Weighted clusters for the SU(4) Heisenberg model on a modulated hyperoctagon lattice, J = (1, 0.5, 0.6)

SU(4) spins, each with four colours, sit on an infinite hyperoctagon lattice with a periodic pattern of couplings. Its 3D cell has eight sites (A1 to A4, B1 to B4), and A4(−1,0,0) is A4 shifted by (−1,0,0) cells. Each cell's twelve bonds form three symmetry classes:
class 1, J₁ = 1: A1–A2, A1–A3, A2–A4, A3–A4(−1,0,0) (making chains)
class 2, J₂ = 0.5: B1–B2(0,0,−1), B1–B3(0,1,0), B2–B4(0,1,0), B3–B4(−1,0,−1) (making chains)
class 3, J₃ = 0.6: A1–B1, A2–B2, A3–B3, A4–B4 (making dimers)
H = Σ J Pᵢⱼ counts each bond once. Pᵢⱼ swaps two sites' colours. Bound the ground-state energy per site, e.

Bounds are rounded outwards (lower ones down, upper ones up), and a tiny safety margin can shift even round values. Unless stated otherwise, gaps and percentages come from the printed numbers.

Let p₁, p₂, p₃ be the means of ⟨P⟩ over each class. Then e = 0.5 p₁ + 0.25 p₂ + 0.3 p₃. The contents of Young diagrams with at most four rows show p₁ ≥ −1 on a bond, p₂ ≥ −1 on a bond and p₃ ≥ −1 on a bond. Multiplying by 0.5, 0.25 and 0.3 and summing gives e ≥ −1.0500.

Any state bounds e from above. These repeat a unit along the given cell vectors, perhaps with commuting or disjoint gates on top, so that interval arithmetic can evaluate them on the infinite lattice.
optimized unit | repeated by | e ≤
eight unentangled spins | (1,0,0) (0,1,0) (0,0,1) | 10⁻⁶
one 8-site cluster | (1,0,0) (0,1,0) (0,0,1) | −0.4742
two 8-site clusters joined by six 2-site gates | (1,0,0) (0,1,0) (0,0,2) | −0.5300

For Anderson's cluster bound, spread one cell's total couplings, 4 for p₁, 2 for p₂ and 2.4 for p₃, over the matching terms in a cluster, to make an operator W. Averaged over its symmetry copies, ⟨W⟩ = 8e in the ground state, so e ≥ λ/8 for its lowest eigenvalue λ. The weights can be tuned, and other terms added with weights that cancel over equivalent places, since neither changes that average. These are three of 16 clusters tried with tuned weights, each the best trade-off of bound and simplicity in its size range, except II, picked as a weaker contrast:
I, A1 with its three neighbours and four further sites: A1, B1, A2, A3, A4, A4(−1,0,0), B2(0,0,−1), B3(0,1,0)
II, a class-2 bond with its four neighbours and two further sites: B1, B2(0,0,−1), A1, A2(0,0,−1), B3(0,1,0), B4(0,1,−1), A3, A4(0,0,−1)
III, A1 with its three neighbours and six further sites: A1, B1, A2, A3, A4, A4(−1,0,0), B2(0,0,−1), B3(0,1,0), B2, B3

The table has certified lower bounds on e, with the number of free weights in brackets. The gap is from a row's best bound to the best trial state's energy, relative to 0.7925, that state's depth below the infinite-temperature energy 0.2625.
cluster | sites | bonds by class | equal weights | tuned weights | added pair terms | added three-site terms | gap | seconds
I | 8 | 4+2+1 | −0.8221 | −0.7853 (1) | −0.7664 (2) | −0.7660 (4) | 30% | 0.6
II | 8 | 2+3+2 | −0.9577 | −0.8980 (1) | −0.8709 (2) | −0.8699 (3) | 43% | 0.6
III | 10 | 4+2+3 | −0.8547 | −0.7697 (2) | −0.7421 (6) | not run | 27% | 5
On III, tuned weights close 26% of the gap from −0.8547 and added pair terms 8.5%.

Number the sites of III from 1 to 10. Each row's terms share its weight evenly.
for | terms | equal weight | mean in a ground state of that W | tuned weight
p₁ | 1–3, 1–4 | 2 | −0.572 | 3.2
p₁ | 3–5, 4–6 | 2 | −0.965 | 0.8
p₂ | 2–7, 2–8 | 2 | −0.972 | 2
p₃ | 1–2 | 0.8 | −0.371 | 1.9
p₃ | 3–9, 4–10 | 1.6 | −0.953 | 0.5
Equal weights let p₁ be −0.965 on 3–5 but −0.572 on the equivalent 1–3. Tuning gives these two terms the weights 0.40 and 1.6, and both means become −0.715 in a mixture of the tuned W's lowest states. For the Young diagrams [3,3,3,1], [3,3,2,2], [4,2,2,2], [4,3,2,1], [5,2,2,1], W's lowest levels are −6.1579, −6.1128, −6.0325, −5.9927, −5.9590, and no other sector goes below the least of them. With these rounded weights, interval Cholesky factorization proves W ≥ −6.1580, so e ≥ −0.7698. The table's −0.7697 comes from a separate certificate, with the weights tuned to seven decimals.

That optimum still tells apart operators that the lattice makes equivalent. Added terms equalize the sets (a), (b) and (c) in turn.
set | added terms | mean just before its turn | weight
(a) | P on 1–9, 1–10 | 0.124 | 0.052
(a) | P on 2–3, 2–4 | −0.029 | 0.262
(a) | P on 5–9, 6–10 | −0.995 | −0.314
(b) | P on 2–5, 2–6 | 0.419 | 0.087
(b) | P on 3–10, 4–9 | 0.237 | −0.087
(c) | P on 1–5, 1–6 | −0.151 | 0.204
(c) | P on 3–4 | −0.231 | −0.204
The five earlier weights are now 2.964, 1.036, 2, 1.549, 0.851. With this rounding, W ≥ −5.9369, so e ≥ −0.7422, a gain of 0.0276. With unrounded weights, the three steps bring 88.7%, 7.6% and 3.7% of the gain. The table's −0.7421 comes from a separate certificate, with the weights tuned to seven decimals.

The best lower bound is the table's entry for III with added pair terms, whose certificate isn't printed. So −0.7421 ≤ e ≤ −0.5300, which is 0.5300 to 0.7421 below the unentangled state's 0. Diagonalizing 8 sites with periods (1,0,0) (0,1,0) (0,0,1) gives an uncertified −0.7579, which the lower bound rules out for the infinite lattice.
uncertified mean | optimum of cluster III | best trial state | difference × coefficient in e
p₁ | −0.7146 | −0.5144 | 0.1001
p₂ | −0.8908 | −0.2039 | 0.1717
p₃ | −0.5403 | −0.7396 | −0.0598
The last column adds up to 0.2120, which differs from cluster III's gap of 0.2121 owing to rounding.

Retuning cluster I, without added terms, at other values of J₃ gives these bounds, beside its uncertified means:
J₃ | e ≥ | p₁ | p₂ | p₃
0 | −0.7001 | −0.90 | −1.00 | 0.29
0.2 | −0.6934 | −0.88 | −0.97 | −0.13
0.4 | −0.7247 | −0.80 | −0.90 | −0.48
0.8 | −0.8621 | −0.69 | −0.76 | −0.82
1 | −0.9473 | −0.66 | −0.70 | −0.88
1.4 | −1.1298 | −0.64 | −0.62 | −0.94
Used as a trial state at another J₃, the original ground state has energy e + (0.5 p₃)(J₃ − 0.6), which can't be below that row's bound. Since e ≤ −0.5300, J₃ = 0 gives p₃ ≤ (−0.7001 + 0.5300)/(−0.3) ≤ 0.567.